Temple's bound by hand for the lowest Pᵉ level of charges −1, −1, +4 with masses 8, 1, 20

Particles 1, 2 and 3 have charges −1, −1, +4 and masses 8, 1, 20, and move in continuous space. With ħ = 1,
H = p₁²/16 + p₂²/2 + p₃²/40 − 4/r₁ − 4/r₂ + 1/r₁₂,
where r₁ and r₂ are measured from particle 3 and p₃ = −p₁ − p₂.
The Pᵉ sector has L = 1 and even parity. It has no s orbitals, so its continuum starts at E∞ = −80/7, the 2p energy of the pair (1, 3), whose reduced mass is 40/7. Enclose its lowest level E₁ with a single exponential, relative to the binding energy B = E∞ − E₁.

Bounds are rounded outwards (lower ones down, upper ones up). Gaps and the final percentages come from the printed numbers.

Removing the recoil. Particle 3's kinetic energy and a share of particle 1's attraction form a hydrogenic problem, with no s wave in this sector, so p₃²/40 − 1.14/r₁ ≥ −20 × 1.14²/8. That leaves an atom with a fixed centre:
H ≥ H′ = p₁²/16 + p₂²/2 − 2.86/r₁ − 4/r₂ + 1/r₁₂ − 3.249

The next level. Removing the positive term 1/r₁₂ lowers the first levels to −13.4286 (2p2p), −12.31748… (2p3p) and −11.9286 (2p4p). On 2p2p and 2p3p, r₁₂ has the matrix D ≈ [1.2725, −0.43695; −0.43695, 3.1351], and by Cauchy–Schwarz 1/r₁₂ is at least the operator that is D⁻¹ on them and 0 elsewhere (Bazley's projection). Adding D⁻¹ to their energies gives [−12.60325, 0.11503; 0.11503, −11.98248], with eigenvalues −12.6239 and −11.9619. 2p4p and the higher states stay put, so, rounding down, E₂ ≥ −11.962. With no level in between, (H − E₁)(H + 11.962) ≥ 0, which is Temple's E₁ ≥ ⟨H⟩ − σ²/(−11.962 − ⟨H⟩) for a state with ⟨H⟩ < −11.962 and variance σ².

An uncorrelated function. Take φ = A exp(−11.4r₁ − 1.3r₂), with wⱼ = xⱼ + iyⱼ, A = w₁z₂ − z₁w₂ and θᵢ the angle at particle i:
Hφ/φ = −12.25875 − 0.01/r₁ − 1.27/r₂ + 1/r₁₂ − 0.741 cos θ₃.
Here ⟨1/r₁⟩ = 5.7, ⟨1/r₂⟩ = 0.65, ⟨1/r₁₂⟩ ≈ 0.642002 and ⟨cos θ₃⟩ = 0, so ⟨H⟩ ≈ −12.258750 − 0.057000 − 0.825500 + 0.642002 = −12.499248, which rounds up to −12.49924. Also ⟨1/r₁₂²⟩ ≈ 0.544177, ⟨1/r₁²⟩ = 43.32, ⟨1/(r₁r₁₂)⟩ ≈ 3.67423, ⟨1/r₂²⟩ = 169/300, ⟨1/(r₂r₁₂)⟩ ≈ 0.547241, ⟨cos² θ₃⟩ = 0.2 and ⟨cos θ₃/r₁₂⟩ ≈ 0.0227964. The covariances of 1/r₁, 1/r₂, 1/r₁₂ and cos θ₃ are
[10.8300, 0, 0.0148186, 0; 0, 0.140833, 0.129940, 0; 0.0148186, 0.129940, 0.132010, 0.0227964; 0, 0, 0.0227964, 0.200000].
Weighted by the coefficients in Hφ/φ, the diagonal gives 0.00108 + 0.22715 + 0.13201 + 0.10982 and the cross terms −0.36413, so σ² ≈ 0.10593. Subtracting 0.10593/0.53724 gives −12.6965 ≤ E₁ ≤ −12.49924.

A correlated function. Take φ = A exp(−11.4r₁ − 1.1r₂ − 0.25r₁₂):
Hφ/φ ≈ −12.041906 − 0.01/r₁ − 1.69/r₂ + 1.5625/r₁₂ − 0.35625 cos θ₁ − 0.275 cos θ₂ − 0.627 cos θ₃.
Here ⟨1/r₁⟩ ≈ 5.7119, ⟨1/r₂⟩ ≈ 0.67335, ⟨1/r₁₂⟩ ≈ 0.66774, ⟨cos θ₁⟩ ≈ 0.095218, ⟨cos θ₂⟩ ≈ 0.98680 and ⟨cos θ₃⟩ ≈ 0.021640, so ⟨H⟩ ≈ −12.041906 − 0.057119 − 1.137962 + 1.043344 − 0.033921 − 0.271370 − 0.013568 = −12.512502, which rounds up to −12.5125. The covariances of 1/r₁, 1/r₂, 1/r₁₂, cos θ₁, cos θ₂ and cos θ₃ are
[10.857, 0.0030579, 0.013455, −0.10729, 0.024463, −0.024385; 0.0030579, 0.14994, 0.13944, 0.024463, −0.0071440, −1.5667e-4; 0.013455, 0.13944, 0.14357, −6.6577e-4, −0.0068998, 0.024463; −0.10729, 0.024463, −6.6577e-4, 0.19895, −0.0012105, −0.19508; 0.024463, −0.0071440, −0.0068998, −0.0012105, 8.9598e-4, −0.0012533; −0.024385, −1.5667e-4, 0.024463, −0.19508, −0.0012533, 0.20027].
Weighted by the coefficients in Hφ/φ, the diagonal gives 0.00109 + 0.42824 + 0.35051 + 0.02525 + 0.00007 + 0.07873 and the cross terms −0.84427, so σ² ≈ 0.0396. Subtracting 0.0396/0.5505 gives −12.5845 ≤ E₁ ≤ −12.5125.

For scale, a separate calculation with 111 Hylleraas terms gives −12.5202509 ≤ E₁ ≤ −12.5202490, whose upper end gives B ≈ 1.09. These are several choices of exp(−αr₁ − βr₂ + γr₁₂), some tuned on a coarse grid:
choice | α, β, γ | E₁ ≤ | σ² | E₁ ≥ | gap/B
hydrogenic | 80/7, 1.9047…, 0 | −12.4048 | 0.405 | −13.320 | 0.84
tuned for ⟨H⟩ at γ = 0 | 11.4, 1.4, 0 | −12.5094 | 0.10547 | −12.7021 | 0.18
tuned for Temple at γ = 0 | 11.4, 1.3, 0 | −12.49924 | 0.10593 | −12.6965 | 0.18
tuned for ⟨H⟩ | 11.4, 1.2, −0.25 | −12.5185 | 0.0371 | −12.5852 | 0.061
tuned for Temple | 11.4, 1.1, −0.25 | −12.5125 | 0.0396 | −12.5845 | 0.066
exact cusps | 80/7, 1.9047…, 4/9 | −12.4650 | 0.581 | −13.63 | 1.1

One more term, ψ = (1 + t f) A exp(−11.4r₁ − 1.1r₂ − 0.25r₁₂), with t chosen for the lower bound:
f | t | E₁ ≤ | σ² | E₁ ≥ | gap/B
r₁₂² | −0.011 | −12.5161 | 0.0366 | −12.5822 | 0.061
r₁r₂ cos θ₃ | 0.03 | −12.5127 | 0.0362 | −12.5785 | 0.060
(r₁ − r₂)² | 0.01 | −12.50838 | 0.0397 | −12.5811 | 0.067
r₂² | 0.066 | −12.4688 | 0.0535 | −12.5744 | 0.097
The table leaves out f = r₁₂, r₁r₂, r₁, r₂ and (r₁₂ − r₂), each of which removes under 3% of the lower bound's error. For f = r₂², in Lehmann's form, E₁ ≥ −11.962 + ‖(H + 11.962)ψ‖²/⟨ψ|H + 11.962|ψ⟩ ≈ −11.962 − (0.3427 + 2.369t + 5.332t²)/(0.5505 + 4.146t + 6.600t²), which at t = 0.066 is at least −12.5744.

Measured from −12.5202490, that function's upper bound is 4.7% of B higher and its lower bound 5.0% lower, against 83% without repulsion. Bazley's small matrix itself gives E₁ ≥ −12.624, which is 9.5% lower.